The ⁶R terms of h¹⁵ with Coulomb repulsion on a sphere: a test of Hund's first rule by pair counting

15 electrons occupy the 22 states of one l = 5 shell, without spin–orbit coupling. With n_λ the number of pairs of orbital angular momentum λ,
H = 100 n₀ + 24 n₁ + 26 n₂ + n₃ + 4 n₄ − 11 n₅ − 5 n₆ − 16 n₇ − 5 n₈ − 14 n₉ + 21 n₁₀,
scaled and rounded from Coulomb repulsion on a sphere's surface, less its monopole part. Bound E, the lowest of the twelve ⁶R terms, and compare it with the term that Hund's rules pick.

Bounds are rounded outwards (lower ones down, upper ones up), the certificate's collected terms down, and the distance to Hund's term up. Gaps and percentages come from the printed numbers.

Hund's term ⁸T occurs once and contains the determinant with m = 5, …, −5 up and m = 5, 4, 3, 2 down. That has n₀ = 4/11, n₁ = 45/11, n₂ = 20/11, n₃ = 105/11, n₄ = 36/11, n₅ = 202/13, n₆ = 52/11, n₇ ≈ 22.15, n₈ = 68/11, n₉ ≈ 29.67 and n₁₀ = 84/11, so, from the unrounded numbers, E(⁸T) ≈ −630.51.

Minimizing ⟨H⟩ over mean n_λ ≥ 0, under conditions that every state obeys, bounds E from below. Of the 105 pairs, spin 5/2 makes Y = n₁ + n₃ + n₅ + n₇ + n₉ = S(S + 1)/2 + 3·15·13/8 = 155/2 triplets. L = 13 fixes X = 2 n₁ + 6 n₂ + 12 n₃ + 20 n₄ + 30 n₅ + 42 n₆ + 56 n₇ + 72 n₈ + 90 n₉ + 110 n₁₀ at 182 + 15·13·30 = 6032. So E ≥ −1377.5, at n₆ = 48/5, n₇ = 155/2 and n₈ = 179/10. The squares of the charge and spin multipoles of rank k ≤ 10 can't be negative: G_k = 15 + 2 Σ R_k n_λ ≥ 0 and G′_k = 45 + 2 (Σ_(λ odd) − 3 Σ_(λ even)) R_k n_λ ≥ 0, with the 6j symbol R_k = 11(−1)^λ{5 5 λ; 5 5 k}. The seven holes form pairs too. In a channel of w = 2λ + 1 (singlet) or 3(2λ + 1) (triplet) states, reordering the operators counts h_λ = n_λ + w(1 − 2·15/22) ≥ 0 of them, so n₀ ≥ 4/11, n₁ ≥ 36/11, n₂ ≥ 20/11, n₃ ≥ 84/11, n₄ ≥ 36/11, n₅ ≥ 12, n₆ ≥ 52/11, n₇ ≥ 180/11, n₈ ≥ 68/11, n₉ ≥ 228/11 and n₁₀ ≥ 84/11. With v particles unpaired (the seniority), the quasi-spin Casimir gives n₀ = (15 − v)(9 − v)/44. The levels divide into 1 with v = 5 and 11 with v = 7, so n₀ ≤ 10/11.

Each step imposes the violated condition that raises the bound most. Only the closest runners-up are named, and bounds come from the unrounded minima.
1. G₂ = 15 + (390 n₀ + 351 n₁ + 277 n₂ + 176 n₃ + 60 n₄ − 55 n₅ − 149 n₆ − 198 n₇ − 174 n₈ − 45 n₉ + 225 n₁₀)/195 is −87 there. Imposing G₂ ≥ 0 gives E ≥ −931.6, at n₄ ≈ 23.556, n₅ ≈ 26.329, n₆ ≈ 3.944 and n₉ ≈ 51.171. In its place, n₁₀ ≥ 84/11 would give −1179.0, n₃ ≥ 84/11 would give −1244.9 and n₁ ≥ 36/11 would give −1246.6.
2. G₄ = 15 + (234 n₀ + 156 n₁ + 36 n₂ − 69 n₃ − 107 n₄ − 60 n₅ + 36 n₆ + 96 n₇ + 36 n₈ − 108 n₉ + 36 n₁₀)/117 is −66.1 there. Imposing G₄ ≥ 0 gives E ≥ −708.2, at n₃ ≈ 23.72, n₆ ≈ 19.63, n₇ ≈ 23.04, n₉ ≈ 30.74 and n₁₀ ≈ 7.87. In its place, n₁₀ ≥ 84/11 would give −809.9, n₁ ≥ 36/11 would give −871.5 and G′₉ (which was −38) would give −880.4.
3. G₆ = 15 + (13260 n₀ + 3978 n₁ − 5066 n₂ − 5032 n₃ + 2040 n₄ + 5015 n₅ − 1271 n₆ − 4878 n₇ + 4614 n₈ − 1665 n₉ + 225 n₁₀)/6630 is −31.2 there. Imposing G₆ ≥ 0 gives E ≥ −669.6, at n₁ ≈ 12.84, n₃ ≈ 4.46, n₅ ≈ 5.33, n₆ = 55/2, n₇ ≈ 8.86 and n₉ ≈ 46.02. In its place, n₅ ≥ 12 would give −676.6.
4. Imposing n₀ ≥ 4/11 gives E ≥ −648.4, at n₀ = 4/11, n₁ ≈ 12.29, n₃ ≈ 4.77, n₅ ≈ 5.30, n₆ = 597/22, n₇ ≈ 9.16 and n₉ ≈ 45.98. In its place, G₁₀ (which was −9.1) would give −656.0.
5. Imposing n₁₀ ≥ 84/11 gives E ≥ −636.6, at n₀ = 4/11, n₁ ≈ 5.09, n₃ ≈ 9.43, n₅ ≈ 14.97, n₆ = 39/2, n₇ ≈ 15.31, n₉ ≈ 32.70 and n₁₀ = 84/11. In its place, G₁₀ (which was −7.7) would give −636.9.
6. Imposing n₂ ≥ 20/11 gives E ≥ −628.4, at n₀ = 4/11, n₁ ≈ 4.34, n₂ = 20/11, n₃ ≈ 7.97, n₅ ≈ 16.35, n₆ = 389/22, n₇ ≈ 16.23, n₉ ≈ 32.61 and n₁₀ = 84/11. In its place, n₄ ≥ 36/11 would give −634.0.
7. Imposing n₄ ≥ 36/11 gives E ≥ −625.7, at n₀ = 4/11, n₁ ≈ 4.40, n₂ = 20/11, n₃ ≈ 6.60, n₄ = 36/11, n₅ ≈ 15.30, n₆ = 317/22, n₇ ≈ 18.96, n₉ ≈ 32.25 and n₁₀ = 84/11. In its place, G′₇ (which was −10) would give −627.1.
8. Imposing n₈ ≥ 68/11 gives E ≥ −624.8, at n₀ = 4/11, n₁ ≈ 2.85, n₂ = 20/11, n₃ ≈ 11.03, n₄ = 36/11, n₅ ≈ 14.09, n₆ = 181/22, n₇ ≈ 20.40, n₈ = 68/11, n₉ ≈ 29.13 and n₁₀ = 84/11. In its place, G₅ (which was −15) would give −624.9.
9. Imposing n₁ ≥ 36/11 gives E ≥ −620.8, at n₀ = 4/11, n₁ = 36/11, n₂ = 20/11, n₃ ≈ 9.90, n₄ = 36/11, n₅ ≈ 15.28, n₆ = 181/22, n₇ ≈ 19.79, n₈ = 68/11, n₉ ≈ 29.26 and n₁₀ = 84/11.
Now all 31 hold. For a certificate, subtract the conditions with rounded multipliers, collect terms, and give all 105 pairs the lowest coefficient:
H ≥ H − 9.6457 G₂ − 2.3743 G₄ − 72.556 h₀ − 10.357 h₁₀ − 8.4155 h₂ − 0.63952 h₄ − 2.4969 h₈ − 9.3575 h₁ + 9.2057 (Y − 155/2) + 0.042009 (X − 6032)
≥ −978.2125 + 3.4040 n₀ + 3.4042 n₁ + 3.4041 n₂ + 3.4041 n₃ + 3.4041 n₄ + 3.4041 n₅ + 3.4041 n₆ + 3.4041 n₇ + 3.4041 n₈ + 3.4041 n₉ + 3.4037 n₁₀
≥ −978.2125 + 105·3.4037 ≥ −620.9. The unrounded certificate, which isn't printed, proves the stronger −620.8.

The best ⁶R vector in 41 determinants, with n_λ ≈ 0.40, 3.90, 2.12, 9.28, 3.99, 14.83, 5.86, 21.00, 7.28, 28.49, 7.86, gives E ≤ −585.1. Its excess of 35.8 over −620.9 comes from the certificate's terms (multiplier times value in the unrounded state), led by 9.6457·1.44 for G₂ (39%), 9.3575·0.623 for h₁ (16%), 2.3743·2.30 for G₄ (15%), 2.4969·1.10 for h₈ (8%) and 8.4155·0.299 for h₂ (7%). The linear program (8 ms) leaves a gap of 78% of 45.5, that vector's distance to ⁸T. For O cubic in the fermion operators, O†O + OO† ≥ 0 has no three-body part. These T1 and T2 conditions (0.2 s) raise the bound to −605.0 (gap 44%).
So 25.5 ≤ E − E(⁸T) ≤ 45.5, with the lower bound from the run with T1 and T2, whose own certificate isn't printed. The ⁶R terms obey Hund's first rule, as is proved from step 6 on.

Lower and upper bounds on the lowest term of each of these types, measured from ⁸T:
term | how many | linear program | + T1, T2 | at most
⁶M | 23 | 13.5 | 31.3 | 48.0
⁶N | 21 | 12.7 | 29.9 | 47.7
⁶O | 18 | 11.8 | 28.5 | 49.7
⁶Q | 15 | 10.8 | 27.0 | 44.7
⁶R | 12 | 9.7 | 25.5 | 45.5
⁶T | 9 | 8.5 | 24.4 | 48.2
⁶U | 7 | 7.2 | 24.7 | 41.8
⁶V | 5 | 5.9 | 25.5 | 44.5
⁶W | 3 | 5.8 | 26.3 | 49.6